Supersymmetric fermions on a strip of six triangles

Spinless fermions may not occupy both ends of a bond, and the bonds are 1–2, 1–3, 2–3, 2–4, 3–4, 3–5, 4–5, 4–6, 5–6, 5–7, 6–7, 6–8, 7–8. Pᵢ projects on the states with all neighbours of i empty, and H = Σᵢ λᵢ²Pᵢ + Σ λᵢλⱼ(Pᵢc†ᵢcⱼPⱼ + h.c.), the second sum over bonds. Find the lowest eigenvalue E₀, and the particle numbers N at which it occurs, for
  (a) λ = (2, 1, 1, 1, 1, 1, 1, 1)
  (b) λ = (3, 1, 1, 3, 3, 1, 1, 3)
  (c) λ = (2, 1, 2, 1, 2, 1, 1, 1)
  (d) λ = (1, 1, 1, 1, 1, 1, 1, 1)

(a) Q = Σ λᵢcᵢPᵢ has Q² = 0 and QQ† + Q†Q = H. So H ≥ 0, and Q pairs every state of positive energy with one of the other parity. Counting configurations by N gives Witten's index 1 − 8 + 15 − 4 = 4, so E₀ = 0. With kets listing the occupied sites, created in ascending order, Q|i⟩ = λᵢ|∅⟩ and
  Q|14⟩ = −|1⟩ + 2|4⟩; Q|15⟩ = −|1⟩ + 2|5⟩; Q|16⟩ = −|1⟩ + 2|6⟩; Q|17⟩ = −|1⟩ + 2|7⟩; Q|18⟩ = −|1⟩ + 2|8⟩; Q|25⟩ = −|2⟩ + |5⟩; Q|26⟩ = −|2⟩ + |6⟩; Q|27⟩ = −|2⟩ + |7⟩; Q|28⟩ = −|2⟩ + |8⟩; Q|36⟩ = −|3⟩ + |6⟩; Q|37⟩ = −|3⟩ + |7⟩; Q|38⟩ = −|3⟩ + |8⟩; Q|47⟩ = −|4⟩ + |7⟩; Q|48⟩ = −|4⟩ + |8⟩; Q|58⟩ = −|5⟩ + |8⟩
  Q|147⟩ = |14⟩ − |17⟩ + 2|47⟩; Q|148⟩ = |14⟩ − |18⟩ + 2|48⟩; Q|158⟩ = |15⟩ − |18⟩ + 2|58⟩; Q|258⟩ = |25⟩ − |28⟩ + |58⟩
On N = 1 to 3, Q has the ranks 1, 7, 4, whatever the λ, as rescaling each ket by the product of its λᵢ shows. A sector has as many zero-energy states as configurations, minus the ranks of Q into it and out of it. At N = 2 the number of zero-energy states is 15 − 7 − 4 = 4, such as |26⟩ − |27⟩ − |36⟩ + |37⟩. On that state Q gives the coefficients −1 + 1 on |2⟩, 1 − 1 on |3⟩, 1 − 1 on |6⟩, −1 + 1 on |7⟩, and Q† finds no free site. All these sums vanish. So E₀ = 0, and it occurs only at N = 2.

(b) Now
  Q|14⟩ = −3|1⟩ + 3|4⟩; Q|15⟩ = −3|1⟩ + 3|5⟩; Q|16⟩ = −|1⟩ + 3|6⟩; Q|17⟩ = −|1⟩ + 3|7⟩; Q|18⟩ = −3|1⟩ + 3|8⟩; Q|25⟩ = −3|2⟩ + |5⟩; Q|26⟩ = −|2⟩ + |6⟩; Q|27⟩ = −|2⟩ + |7⟩; Q|28⟩ = −3|2⟩ + |8⟩; Q|36⟩ = −|3⟩ + |6⟩; Q|37⟩ = −|3⟩ + |7⟩; Q|38⟩ = −3|3⟩ + |8⟩; Q|47⟩ = −|4⟩ + 3|7⟩; Q|48⟩ = −3|4⟩ + 3|8⟩; Q|58⟩ = −3|5⟩ + 3|8⟩
  Q|147⟩ = |14⟩ − 3|17⟩ + 3|47⟩; Q|148⟩ = 3|14⟩ − 3|18⟩ + 3|48⟩; Q|158⟩ = 3|15⟩ − 3|18⟩ + 3|58⟩; Q|258⟩ = 3|25⟩ − 3|28⟩ + |58⟩
On N = 1 to 3, Q has the ranks 1, 7, 4. At N = 2 the number of zero-energy states is 15 − 7 − 4 = 4, such as |26⟩ − |27⟩ − |36⟩ + |37⟩. On that state Q gives the coefficients −1 + 1 on |2⟩, 1 − 1 on |3⟩, 1 − 1 on |6⟩, −1 + 1 on |7⟩, and Q† finds no free site. All these sums vanish. So E₀ = 0, and it occurs only at N = 2.

(c) Now
  Q|14⟩ = −|1⟩ + 2|4⟩; Q|15⟩ = −2|1⟩ + 2|5⟩; Q|16⟩ = −|1⟩ + 2|6⟩; Q|17⟩ = −|1⟩ + 2|7⟩; Q|18⟩ = −|1⟩ + 2|8⟩; Q|25⟩ = −2|2⟩ + |5⟩; Q|26⟩ = −|2⟩ + |6⟩; Q|27⟩ = −|2⟩ + |7⟩; Q|28⟩ = −|2⟩ + |8⟩; Q|36⟩ = −|3⟩ + 2|6⟩; Q|37⟩ = −|3⟩ + 2|7⟩; Q|38⟩ = −|3⟩ + 2|8⟩; Q|47⟩ = −|4⟩ + |7⟩; Q|48⟩ = −|4⟩ + |8⟩; Q|58⟩ = −|5⟩ + 2|8⟩
  Q|147⟩ = |14⟩ − |17⟩ + 2|47⟩; Q|148⟩ = |14⟩ − |18⟩ + 2|48⟩; Q|158⟩ = |15⟩ − 2|18⟩ + 2|58⟩; Q|258⟩ = |25⟩ − 2|28⟩ + |58⟩
On N = 1 to 3, Q has the ranks 1, 7, 4. At N = 2 the number of zero-energy states is 15 − 7 − 4 = 4, such as 2|26⟩ − 2|27⟩ − |36⟩ + |37⟩. On that state Q gives the coefficients −2 + 2 on |2⟩, 1 − 1 on |3⟩, 2 − 2 on |6⟩, −2 + 2 on |7⟩, and Q† finds no free site. All these sums vanish. So E₀ = 0, and it occurs only at N = 2.

(d) Now
  Q|14⟩ = −|1⟩ + |4⟩; Q|15⟩ = −|1⟩ + |5⟩; Q|16⟩ = −|1⟩ + |6⟩; Q|17⟩ = −|1⟩ + |7⟩; Q|18⟩ = −|1⟩ + |8⟩; Q|25⟩ = −|2⟩ + |5⟩; Q|26⟩ = −|2⟩ + |6⟩; Q|27⟩ = −|2⟩ + |7⟩; Q|28⟩ = −|2⟩ + |8⟩; Q|36⟩ = −|3⟩ + |6⟩; Q|37⟩ = −|3⟩ + |7⟩; Q|38⟩ = −|3⟩ + |8⟩; Q|47⟩ = −|4⟩ + |7⟩; Q|48⟩ = −|4⟩ + |8⟩; Q|58⟩ = −|5⟩ + |8⟩
  Q|147⟩ = |14⟩ − |17⟩ + |47⟩; Q|148⟩ = |14⟩ − |18⟩ + |48⟩; Q|158⟩ = |15⟩ − |18⟩ + |58⟩; Q|258⟩ = |25⟩ − |28⟩ + |58⟩
On N = 1 to 3, Q has the ranks 1, 7, 4. At N = 2 the number of zero-energy states is 15 − 7 − 4 = 4, such as |26⟩ − |27⟩ − |36⟩ + |37⟩. On that state Q gives the coefficients −1 + 1 on |2⟩, 1 − 1 on |3⟩, 1 − 1 on |6⟩, −1 + 1 on |7⟩, and Q† finds no free site. All these sums vanish. So E₀ = 0, and it occurs only at N = 2.